Two qubits with antisymmetric exchange, and one mode with transverse coupling

With Pauli matrices X, Y, Z and an untruncated oscillator a, in units of a's quantum,
H = 0.5(Z₁ + Z₂) − 0.5(X₁Z₂ − Z₁X₂) + a†a + (X₁ + X₂)(a + a†).
Bound the ground energy E from below, by sums of squares and by constraints on the ground state's moments.

Bounds are rounded outwards (lower ones down, upper ones up). Gaps and percentages come from the printed numbers, unless stated otherwise.

H is real. A Ritz state with up to 20 quanta gives E ≤ −4.13368, which is S ≈ 2.72 below the uncoupled level at −1.414. Dropping the square A†A with A = X₁ + X₂ + a leaves −2 + 0.5(Z₁ + Z₂) − 2X₁X₂ − 0.5(X₁Z₂ − Z₁X₂), so E ≥ −4.4495, a gap of 0.12 S.

Any other squares A†A may be dropped too, if what remains acts on the qubits alone. Letting A combine a, a† and qubit operators of the same symmetry gives −4.1876, closing 83% of that gap. Further terms in A, the best pair first, with the runners-up in brackets:
X₁X₂a and X₁X₂a†: −4.1416, 97% closed (in their place, the pair with Y₁Y₂a would reach about −4.1636 and that with Z₁Z₂a −4.1636).

Pruned and rounded, such a certificate is H = R + Σ Qᵢⱼvᵢ†vⱼ, with Q positive semidefinite and given by its lower triangle:
v = (X₁, iY₁, X₂, iY₂, iX₁Y₂, iY₁X₂, a, a†, X₁X₂a, X₁X₂a†),
Q = [1; −0.134, 0.018; 1, −0.134, 1; −0.134, 0.018, −0.134, 0.018; 0.134, −0.018, 0.134, −0.018, 0.018; −0.134, 0.018, −0.134, 0.018, −0.018, 0.018; 0.5, −0.067, 0.5, −0.067, 0.067, −0.067, 0.25; 0.5, −0.067, 0.5, −0.067, 0.067, −0.067, 0.25, 0.25; 0.5, −0.067, 0.5, −0.067, 0.067, −0.067, 0.25, 0.25, 0.25; −0.5, 0.067, −0.5, 0.067, −0.067, 0.067, −0.25, −0.25, −0.25, 0.25].
Expanding reproduces H's terms with oscillators, for example:
X₁a: 0.5 + 0.5 + 0.5 − 0.5 = 1
X₂a: 0.5 − 0.5 + 0.5 + 0.5 = 1
a†a: 0.25 + 0.25 + 0.25 + 0.25 = 1
iY₁a: 0.067 − 0.067 = 0
Z₁a: 0.067 − 0.067 = 0
iY₂a: 0.067 − 0.067 = 0
Z₂a: −0.067 + 0.067 = 0
iX₁Y₂a: −0.067 + 0.067 = 0
X₁Z₂a: 0.067 − 0.067 = 0
iY₁X₂a: 0.067 − 0.067 = 0
What remains is R = −2.572 + 0.036(X₁ − X₂) + 0.232(Z₁ + Z₂) − 1.5X₁X₂ − 0.232(X₁Z₂ − Z₁X₂) − 0.036(Y₁Y₂ − Z₁Z₂), whose lowest eigenvalue gives E ≥ −4.144. This short version closes 97% of the first gap.

Allowing every A that is linear in the oscillator is the same as minimizing ⟨H⟩ over moments of degree 2 with all ⟨A†A⟩ ≥ 0, and gives −4.1413. An eigenstate also has ⟨[H, O]⟩ = 0, which that optimum violates. Of the most violated cases, these four gain most, with shares from unrounded bounds:
[H, Z₂a] = −iY₂ − X₁Z₂ − Z₂a − iZ₁Y₂a − 2i(Y₂a² + Y₂a†a) has the mean 0.20. Imposed alone, it closes 22% of what is left.
[H, X₁Z₂a] = −Z₂ − iX₁Y₂ − X₁Z₂a + iY₁Z₂a − 2i(X₁Y₂a² + X₁Y₂a†a) has the mean −0.20. Imposed alone, it closes 22% of what is left.
[H, Z₁a] = −iY₁ − Z₁X₂ − Z₁a + iY₁Z₂a − 2i(Y₁a² + Y₁a†a) has the mean −0.20. Imposed alone, it closes 22% of what is left.
[H, Z₁X₂a] = −Z₁ − iY₁X₂ − Z₁X₂a + iZ₁Y₂a − 2i(Y₁X₂a² + Y₁X₂a†a) has the mean −0.20. Imposed alone, it closes 22% of what is left.
A ground state has ⟨O†[H, O]⟩ ≥ 0 as well, since O cannot lower its energy. One case limits the fourth moment:
O = a²: ⟨2(X₁a†²a + X₂a†²a) + 2a†²a²⟩ ≤ 0.

In the table O runs over the products whose commutator fits the degree, and ⟨Oᵢ†[H, Oⱼ]⟩ is a positive matrix.
constraints | moments | lower bound | gap/S | time
degree 2: squares | 51 | −4.1413 | 0.0028 | 10 ms
and [H, O] | 51 | −4.1355 | 6.7e-4 | 10 ms
and O†[H, O] | 51 | −4.1351 | 5.2e-4 | 20 ms
degree 4: squares alone | 125 | −4.1413 | 0.0028 | 40 ms
and O†[H, O] for O = a² | 125 | −4.1369 | 0.0012 | 30 ms
and [H, O] | 125 | −4.13435 | 2.5e-4 | 40 ms
and O†[H, O] | 125 | −4.13384* | 5.9e-5 | 0.2 s
*Proved, but the solver was too inaccurate to tell whether these constraints give more.
Squares of degree 4 alone gain nothing, as their quartic terms cannot cancel. The solver's residuals are bounded with the ground state's ‖aᵏψ‖ ≤ 2ᵏ, which follows from taking those powers for O. Maximizing ⟨H⟩ under the last row's constraints gives E ≤ −4.13314 with no trial state.

With ⟨H⟩ held below the Ritz bound, the sixth row encloses these moments of the equal mixture of ground states:
moment | first row's optimum (uncertified) | proved
⟨Z₁⟩ | −0.141 | [−0.26, −0.01]
⟨Z₂⟩ | −0.141 | [−0.26, −0.01]
⟨X₁Z₂⟩ | 0.141 | [0.01, 0.26]
⟨Z₁X₂⟩ | −0.141 | [−0.26, −0.01]
⟨X₁a⟩ | −1.921 | [−1.96, −1.89]
⟨X₂a⟩ | −1.921 | [−1.96, −1.89]
⟨a²⟩ | 3.842 | [3.83, 3.86]
⟨a†a⟩ | 3.825 | [3.80, 3.85]